Order of two Bloch levels at R in a simple cubic lattice with space group Pn3̄m

A particle in the infinite continuum has H = −∇² + V, with

V = 4 C₁
C₁ = sin 2x sin 2y cos z + cyclic

Lengths are in units of a/2π and energies of (2πħ/a)²/2m, for a cube of side a. Reciprocal vectors G = (h, j, l) have integer entries, and |G|² = h² + j² + l².

At Bloch vector k = (1/2, 1/2, 1/2), sector A is even under (x, y, z) → (x, z, y) and (−y, z + π, x + π). Sector B is even under (−y + π, −x + π, z) and (x, z, y), and odd under (x + π, −y, z + π). Bound their lowest levels, E_A and E_B, and Δ = E_B − E_A. “+ cyclic” adds the two images, under x → y → z → x, of all the terms before it in its sum.

Bounds are rounded outwards (lower ones down, upper ones up), and each term in a sum's upper bound is rounded up. Percentages and bounds on Δ come from the printed numbers.

Term by term V ≥ −(4×3) = −12, and subdividing the cell proves V ≥ v = −8.93.

Sector A has symmetrized waves of kinetic energy 0.75, 2.75, 4.75, …, of which seven are needed.

function | kinetic energy t | mean square
f₁ = sin(x/2 + y/2) sin(z/2) + cos(x/2 − y/2) cos(z/2) | 0.75 | 1/2
f₂ = cos(3x/2 + 3y/2 + z/2) − cos(3x/2 + 3y/2 − z/2) + cos(3x/2 − 3y/2 + z/2) + cos(3x/2 − 3y/2 − z/2) + cyclic | 4.75 | 6
f₃ = sin(3x/2 + 3y/2) sin(3z/2) + cos(3x/2 − 3y/2) cos(3z/2) | 6.75 | 1/2
f₄ = cos(5x/2 + 3y/2 + z/2) + cos(5x/2 + 3y/2 − z/2) − cos(5x/2 − 3y/2 + z/2) + cos(5x/2 − 3y/2 − z/2) + cos(5x/2 + y/2 + 3z/2) − cos(5x/2 + y/2 − 3z/2) + cos(5x/2 − y/2 + 3z/2) + cos(5x/2 − y/2 − 3z/2) + cyclic | 8.75 | 12
f₅ = cos(5x/2 + 3y/2 + 3z/2) + cos(5x/2 + 3y/2 − 3z/2) + cos(5x/2 − 3y/2 + 3z/2) − cos(5x/2 − 3y/2 − 3z/2) + cyclic | 10.75 | 6
f₆ = cos(5x/2 + 5y/2 + z/2) − cos(5x/2 + 5y/2 − z/2) − cos(5x/2 − 5y/2 + z/2) − cos(5x/2 − 5y/2 − z/2) + cyclic | 12.75 | 6
f₇ = cos(5x/2 + 5y/2 + 3z/2) − cos(5x/2 + 5y/2 − 3z/2) + cos(5x/2 − 5y/2 + 3z/2) + cos(5x/2 − 5y/2 − 3z/2) + cyclic | 14.75 | 6

C₁f₁ = (1/16) f₂ + (3/8) f₃ − (1/16) f₄ − (1/8) f₅ − (1/16) f₆ + (1/16) f₇
Vf₁ = 0.25 f₂ + 1.5 f₃ − 0.25 f₄ − 0.5 f₅ − 0.25 f₆ + 0.25 f₇

So f₁ has energy θ = 0.75, and squared couplings (after normalization) w₂ = 0.25²×12 = 0.75, w₃ = 1.5² = 2.25, w₄ = 0.25²×24 = 1.5, w₅ = 0.5²×12 = 3, w₆ = 0.25²×12 = 0.75 and w₇ = 0.25²×12 = 0.75. W = V − v is nonnegative with mean 8.93 in f₁, so Cauchy–Schwarz gives W ≥ |Wf₁⟩⟨Wf₁|/⟨f₁, Wf₁⟩ (Aronszajn). This rank-one term lifts the lowest level of −∇² + v from −8.18 to at least E, for any E between that and the next level, −6.18, at which Σ w/(t + v − E) ≤ 8.93²/(E + 8.18) − 8.93. At E = −6.19 the left side is 0.75/2.01 + 2.25/4.01 + 1.5/6.01 + 3/8.01 + 0.75/10.01 + 0.75/12.01 ≤ 0.374 + 0.562 + 0.250 + 0.375 + 0.075 + 0.063 = 1.699 and the right is at least 31.142, so E_A ≥ −6.19. V averages 0 in f₃, so f₁ + u f₃ has energy (0.75 + 3 u + 6.75 u²)/(1 + u²), and u = −0.24 gives E_A ≤ 0.40.

Sector B starts at t = 0.75, 2.75, 4.75, …, of which seven are needed.

function | t | mean square
g₁ = sin(x/2 + y/2) cos(z/2) + cos(x/2 − y/2) sin(z/2) | 0.75 | 1/2
g₂ = sin(3x/2 + 3y/2 + z/2) + sin(3x/2 + 3y/2 − z/2) − sin(3x/2 − 3y/2 + z/2) + sin(3x/2 − 3y/2 − z/2) + cyclic | 4.75 | 6
g₃ = sin(3x/2 + 3y/2) cos(3z/2) + cos(3x/2 − 3y/2) sin(3z/2) | 6.75 | 1/2
g₄ = sin(5x/2 + 3y/2 + z/2) − sin(5x/2 + 3y/2 − z/2) + sin(5x/2 − 3y/2 + z/2) + sin(5x/2 − 3y/2 − z/2) + sin(5x/2 + y/2 + 3z/2) + sin(5x/2 + y/2 − 3z/2) − sin(5x/2 − y/2 + 3z/2) + sin(5x/2 − y/2 − 3z/2) + cyclic | 8.75 | 12
g₅ = sin(5x/2 + 3y/2 + 3z/2) − sin(5x/2 + 3y/2 − 3z/2) − sin(5x/2 − 3y/2 + 3z/2) − sin(5x/2 − 3y/2 − 3z/2) + cyclic | 10.75 | 6
g₆ = sin(5x/2 + 5y/2 + z/2) + sin(5x/2 + 5y/2 − z/2) + sin(5x/2 − 5y/2 + z/2) − sin(5x/2 − 5y/2 − z/2) + cyclic | 12.75 | 6
g₇ = sin(5x/2 + 5y/2 + 3z/2) + sin(5x/2 + 5y/2 − 3z/2) − sin(5x/2 − 5y/2 + 3z/2) + sin(5x/2 − 5y/2 − 3z/2) + cyclic | 14.75 | 6

C₁g₁ = (1/16) g₂ + (3/8) g₃ + (1/16) g₄ − (1/8) g₅ − (1/16) g₆ − (1/16) g₇
Vg₁ = 0.25 g₂ + 1.5 g₃ + 0.25 g₄ − 0.5 g₅ − 0.25 g₆ − 0.25 g₇

Here θ = 0.75, and w₂ = 0.25²×12 = 0.75, w₃ = 1.5² = 2.25, w₄ = 0.25²×24 = 1.5, w₅ = 0.5²×12 = 3, w₆ = 0.25²×12 = 0.75 and w₇ = 0.25²×12 = 0.75. Now W has mean 8.93, and E = −6.19 lies between −8.18 and −6.18. The sum is 0.75/2.01 + 2.25/4.01 + 1.5/6.01 + 3/8.01 + 0.75/10.01 + 0.75/12.01 ≤ 0.374 + 0.562 + 0.250 + 0.375 + 0.075 + 0.063 = 1.699, against 8.93²/1.99 − 8.93 ≥ 31.142, so E_B ≥ −6.19. V averages 0 in g₃, so g₁ + u g₃ has energy (0.75 + 3 u + 6.75 u²)/(1 + u²), and u = −0.24 gives E_B ≤ 0.40.

So far −6.59 ≤ Δ ≤ 6.59, which leaves the order open. Now let P project on a sector's n functions of least kinetic energy, listed above or not. Ritz's upper bound ignores the rest. Schur's lower bound keeps the couplings to them, but lowers V to −8.93 among them. Aronszajn's lowers W = V + 8.93 ≥ 0 to WP(PWP)⁻¹PW, and also bounds the second level, which Temple's inequality needs.

sector | n | Ritz (upper) | Schur | Aronszajn | Temple | (upper − best lower)/splitting | time
A | 1 | 0.75 | −6.19 | −6.19 | no bound | 6485% | 4 ms
A | 3 | 0.57 | −3.10 | −2.74 | no bound | 3093% | 5 ms
A | 7 | −0.22 | −0.75 | −0.66 | −3.40 | 411% | 5 ms
A | 16 | −0.428 | −0.475 | −0.471 | −0.968 | 40% | 6 ms
A | 39 | −0.46055 | −0.46119 | −0.46117 | −0.47686 | 0.58% | 8 ms
A | 86 | −0.4610839 | −0.4610858 | −0.4610858 | −0.4611713 | 0.0018% | 19 ms
B | 1 | 0.75 | −6.19 | −6.19 | no bound | 6485% | 5 ms
B | 3 | 0.57 | −3.15 | −2.76 | no bound | 3112% | 4 ms
B | 7 | −0.27 | −0.96 | −0.83 | −1.58 | 523% | 6 ms
B | 16 | −0.536 | −0.580 | −0.577 | −0.762 | 38% | 6 ms
B | 39 | −0.56770 | −0.56818 | −0.56816 | −0.57290 | 0.43% | 7 ms
B | 86 | −0.5680957 | −0.5680975 | −0.5680975 | −0.5681305 | 0.0017% | 16 ms

Hence −0.1070136 ≤ Δ ≤ −0.1070099, and B is lower.

First-order perturbation theory gives Δ = 0, missing the splitting. Second order gives 0.75 − 0.75/4 − 2.25/6 − 1.5/8 − 3/10 − 0.75/12 − 0.75/14 ≈ −0.416 for A, which is provably too high, by about 42% of |Δ|. For B it gives 0.75 − 0.75/4 − 2.25/6 − 1.5/8 − 3/10 − 0.75/12 − 0.75/14 ≈ −0.416, which is provably too high, by about 142% of |Δ|.

Against E_B ≈ −0.568, at n = 7 the Ritz value, −0.279, is 0.289 too high and the Schur bound, −0.958, is 0.390 too low. The omitted part of the state has mean kinetic energy 15 and mean potential −2.0 (uncertified), where the bound assumes −8.93. Giving every omitted function the least of their kinetic energies, 12.75, makes the Schur bound −1.167, which multiplies its error by 1.5. Using the floor −12 instead makes the Schur bound −1.652, which multiplies its error by 2.8.